Ternary alloy on the honeycomb lattice: how to share the energy among clusters

The infinite honeycomb lattice consists of the integer points (x, y) with x − y not divisible by 3, with metric R² = x² + xy + y². Each site holds an atom X, Y or Z. An X or Y has the energy −μ, and a pair of them has V, labelled by its symmetry class and species. Z has no energy.

class | R² | example | pairs per site
1 | 1 | (1,0) to (0,1) | 3/2
2 | 3 | (2,0) to (0,1) | 3

Bound the ground-state energy per site, E₀, for (V₁_XX, V₁_YY, V₁_XY, V₂_XX, V₂_YY, V₂_XY, μ_X, μ_Y) = (3, 2, 1, 1, 1, 1, 7, 8), (8, 8, 7, 2, 3, −1, 10, 20) and (6, −4, 6, 3, 4, 1, 9, 7).

With θ and P the fractions of sites and of ordered pairs that hold those species, the energy per site is E = (3/2)V₁_XX P₁_XX + (3/2)V₁_YY P₁_YY + 3V₁_XY P₁_XY + 3V₂_XX P₂_XX + 3V₂_YY P₂_YY + 6V₂_XY P₂_XY − μ_X θ_X − μ_Y θ_Y. If a cluster's energy ε averages to E over its symmetry images, then E₀ ≥ min ε. Equal shares divide each coefficient by the number of such terms in the cluster. Optimized shares, from a linear program, move weight between terms that are congruent under the lattice's symmetries. Consistent marginals also allow differences of congruent products that are not in H, which average to zero too. Every bound is checked exactly on all states. The clusters need not be nested, and a site's letter also stands for its value.

sites | cluster | terms in θ_X, θ_Y, P₁_XX, P₁_YY, P₁_XY, P₂_XX, P₂_YY, P₂_XY | states up to symmetry
4 | a (1,−1), b (1,0), c (2,0), d (0,1) | 4, 4, 3, 3, 6, 3, 3, 6 | 30
6 | a (1,0), b (2,0), c (0,1), d (2,1), e (0,2), f (1,2) | 6, 6, 6, 6, 12, 6, 6, 12 | 92
7 | a (3,−2), b (1,−1), c (−1,0), d (1,0), e (2,0), f (0,1), g (1,2) | 7, 7, 3, 3, 6, 9, 9, 18 | 495

The 4-site cluster can be checked by hand. The table below lists its states up to symmetry, with their sums of the terms in θ_X, θ_Y, P₁_XX, P₁_YY, P₁_XY, P₂_XX, P₂_YY, P₂_XY, and their energies.
For (3, 2, 1, 1, 1, 1, 7, 8), equal shares for (θ_X, θ_Y, P₁_XX, P₁_YY, P₁_XY, P₂_XX, P₂_YY, P₂_XY) are (−7/4, −2, 3/2, 1, 1/2, 1, 1, 1), which gives ε₁ ≥ −15/4. Adding −(3/8)(aˣ + cˣ + dˣ) + (9/8)bˣ − (1/8)(aʸ + cʸ + dʸ) + (3/8)bʸ − (1/4)(aʸbˣ + bˣcʸ + bˣdʸ) + (1/4)(aˣbʸ + bʸcˣ + bʸdˣ) (aˣ is 1 if a holds X, and otherwise 0), which averages to 0, gives ε₁′ ≥ −27/8.
For (8, 8, 7, 2, 3, −1, 10, 20), equal shares are (−5/2, −5, 4, 4, 7/2, 2, 3, −1), which gives ε₂ ≥ −23/2. Adding (25/14)(aˣ + cˣ + dˣ) − (75/14)bˣ + (13/14)(aʸ + cʸ + dʸ) − (39/14)bʸ + (4/7)(aʸbˣ + bˣcʸ + bˣdʸ) − (4/7)(aˣbʸ + bʸcˣ + bʸdˣ), which averages to 0, gives ε₂′ ≥ −55/7.
For (6, −4, 6, 3, 4, 1, 9, 7), equal shares are (−9/4, −7/4, 3, −2, 3, 3, 4, 1), which gives ε₃ ≥ −11/2. Adding (15/28)(aˣ + cˣ + dˣ) − (45/28)bˣ − (39/28)(aʸ + cʸ + dʸ) + (117/28)bʸ + (1/7)(aʸbˣ + bˣcʸ + bˣdʸ) − (1/7)(aˣbʸ + bʸcˣ + bʸdˣ), which averages to 0, gives ε₃′ ≥ −27/7.

abcd | sums of its terms | 4ε₁ | 8ε₁′ | 2ε₂ | 14ε₂′ | 4ε₃ | 7ε₃′
ZZZZ | 0, 0, 0, 0, 0, 0, 0, 0 | 0 | 0 | 0 | 0 | 0 | 0
ZZZX | 1, 0, 0, 0, 0, 0, 0, 0 | −7 | −17 | −5 | −10 | −9 | −12
ZZZY | 0, 1, 0, 0, 0, 0, 0, 0 | −8 | −17 | −10 | −57 | −7 | −22
ZZXX | 2, 0, 0, 0, 0, 1, 0, 0 | −10 | −26 | −6 | 8 | −6 | −3
ZZXY | 1, 1, 0, 0, 0, 0, 0, 1 | −11 | −26 | −17 | −81 | −12 | −27
ZZYY | 0, 2, 0, 0, 0, 0, 1, 0 | −12 | −26 | −14 | −72 | 2 | −16
ZXZZ | 1, 0, 0, 0, 0, 0, 0, 0 | −7 | −5 | −5 | −110 | −9 | −27
ZXZX | 2, 0, 1, 0, 0, 0, 0, 0 | −8 | −10 | −2 | −64 | −6 | −18
ZXZY | 1, 1, 0, 0, 1, 0, 0, 0 | −13 | −20 | −8 | −110 | −4 | −27
ZXXX | 3, 0, 2, 0, 0, 1, 0, 0 | −5 | −7 | 5 | 10 | 9 | 12
ZXXY | 2, 1, 1, 0, 1, 0, 0, 1 | −10 | −17 | −7 | −78 | 3 | −11
ZXYY | 1, 2, 0, 0, 2, 0, 1, 0 | −15 | −27 | −5 | −68 | 17 | 1
ZYZZ | 0, 1, 0, 0, 0, 0, 0, 0 | −8 | −13 | −10 | −109 | −7 | 17
ZYZX | 1, 1, 0, 0, 1, 0, 0, 0 | −13 | −24 | −8 | −78 | −4 | 25
ZYZY | 0, 2, 0, 1, 0, 0, 0, 0 | −12 | −22 | −12 | −110 | −22 | −19
ZYXX | 2, 1, 0, 0, 2, 1, 0, 0 | −14 | −27 | −2 | −19 | 11 | 54
ZYXY | 1, 2, 0, 1, 1, 0, 0, 1 | −13 | −25 | −12 | −93 | −15 | −4
ZYYY | 0, 3, 0, 2, 0, 0, 1, 0 | −12 | −23 | −8 | −69 | −21 | −27
XZXX | 3, 0, 0, 0, 0, 3, 0, 0 | −9 | −27 | −3 | 54 | 9 | 27
XZXY | 2, 1, 0, 0, 0, 1, 0, 2 | −10 | −27 | −20 | −77 | −5 | −11
XZYY | 1, 2, 0, 0, 0, 0, 1, 2 | −11 | −27 | −23 | −110 | 1 | −14
XXXX | 4, 0, 3, 0, 0, 3, 0, 0 | 2 | 4 | 16 | 112 | 36 | 63
XXXY | 3, 1, 2, 0, 1, 1, 0, 2 | −3 | −6 | −2 | −18 | 22 | 26
XXYY | 2, 2, 1, 0, 2, 0, 1, 2 | −8 | −16 | −6 | −50 | 28 | 24
XYXX | 3, 1, 0, 0, 3, 3, 0, 0 | −11 | −22 | 8 | 68 | 38 | 104
XYXY | 2, 2, 0, 1, 2, 1, 0, 2 | −10 | −20 | −8 | −48 | 4 | 32
XYYY | 1, 3, 0, 2, 1, 0, 1, 2 | −9 | −18 | −10 | −66 | −10 | −5
YZYY | 0, 3, 0, 0, 0, 0, 3, 0 | −12 | −27 | −12 | −45 | 27 | 18
YXYY | 1, 3, 0, 0, 3, 0, 3, 0 | −13 | −26 | 4 | 16 | 54 | 57
YYYY | 0, 4, 0, 3, 0, 0, 3, 0 | −8 | −16 | 2 | 14 | −4 | −7

For (3, 2, 1, 1, 1, 1, 7, 8), take species Z at (0,1), (2,1); species Y at (1,0), (0,2), (1,3); otherwise species X, with periods (2,2), (−2,4) (8-site 2×2 cell). Its moments (θ_X, θ_Y, P₁_XX, P₁_YY, P₁_XY, P₂_XX, P₂_YY, P₂_XY) are (3/8, 3/8, 0, 0, 1/4, 1/4, 1/4, 0), so E₀ ≤ −27/8. The table gives a lowest state of each cluster under equal shares, and its lower bounds. Gaps, in brackets, are relative to the ordering energy (a uniformly random configuration’s energy minus this one’s), −5/2 + 27/8 = 7/8. Consistent marginals gain nothing over optimized shares on these clusters. An entry “same” repeats the bound to its left.

sites | lowest state | equal | optimized
4 | ZXYY | −15/4 (43%) | −27/8
6 | ZXXYYZ | −7/2 (14%) | same
7 | YZYYZZY | −32/7 (137%) | −27/8

So E₀ = −27/8. On 4 sites equal shares pick ZXYY, which, averaged over the cluster's symmetries, gives ⟨bˣ⟩ = 1 but ⟨aˣ⟩ = 0, although these are congruent.

For (8, 8, 7, 2, 3, −1, 10, 20), take species X at (0,1); species Y at (2,0), (1,2); otherwise species Z, with periods (3,0), (0,3) (6-site √3×√3 cell). Its moments are (1/6, 1/3, 0, 0, 0, 0, 1/6, 1/6), so E₀ ≤ −47/6. Gaps, in brackets, are relative to the ordering energy, −4 + 47/6 = 23/6. Consistent marginals gain nothing over optimized shares on these clusters.

sites | lowest state | equal | optimized
4 | XZYY | −23/2 (96%) | −55/7 (0.62%)
6 | ZXYZZY | −47/6 | same
7 | YXYZXYY | −286/21 (151%) | −55/7 (0.62%)

So E₀ = −47/6. On 4 sites equal shares pick XZYY, which gives ⟨bʸ⟩ = 0 but ⟨aʸ⟩ = 2/3.

For (6, −4, 6, 3, 4, 1, 9, 7), take species X where 4x − y ≡ 1, 8 mod 21; species Y for 10, 11, 14, 16, 19, 20; otherwise species Z (14-site √7×√7 cell). Its moments are (1/7, 3/7, 0, 2/7, 0, 0, 1/7, 1/14), so E₀ ≤ −27/7. Gaps, in brackets, are relative to the ordering energy, 27/7. Consistent marginals gain nothing over optimized shares on these clusters.

sites | lowest state | equal | optimized
4 | ZYZY | −11/2 (43%) | −27/7
6 | ZZXYZY | −13/3 (12%) | same
7 | XZXYYYX | −172/21 (112%) | −27/7

So E₀ = −27/7.

The linear programs for the two largest clusters took 0.04 s on 6 sites and 0.2 s on 7 sites.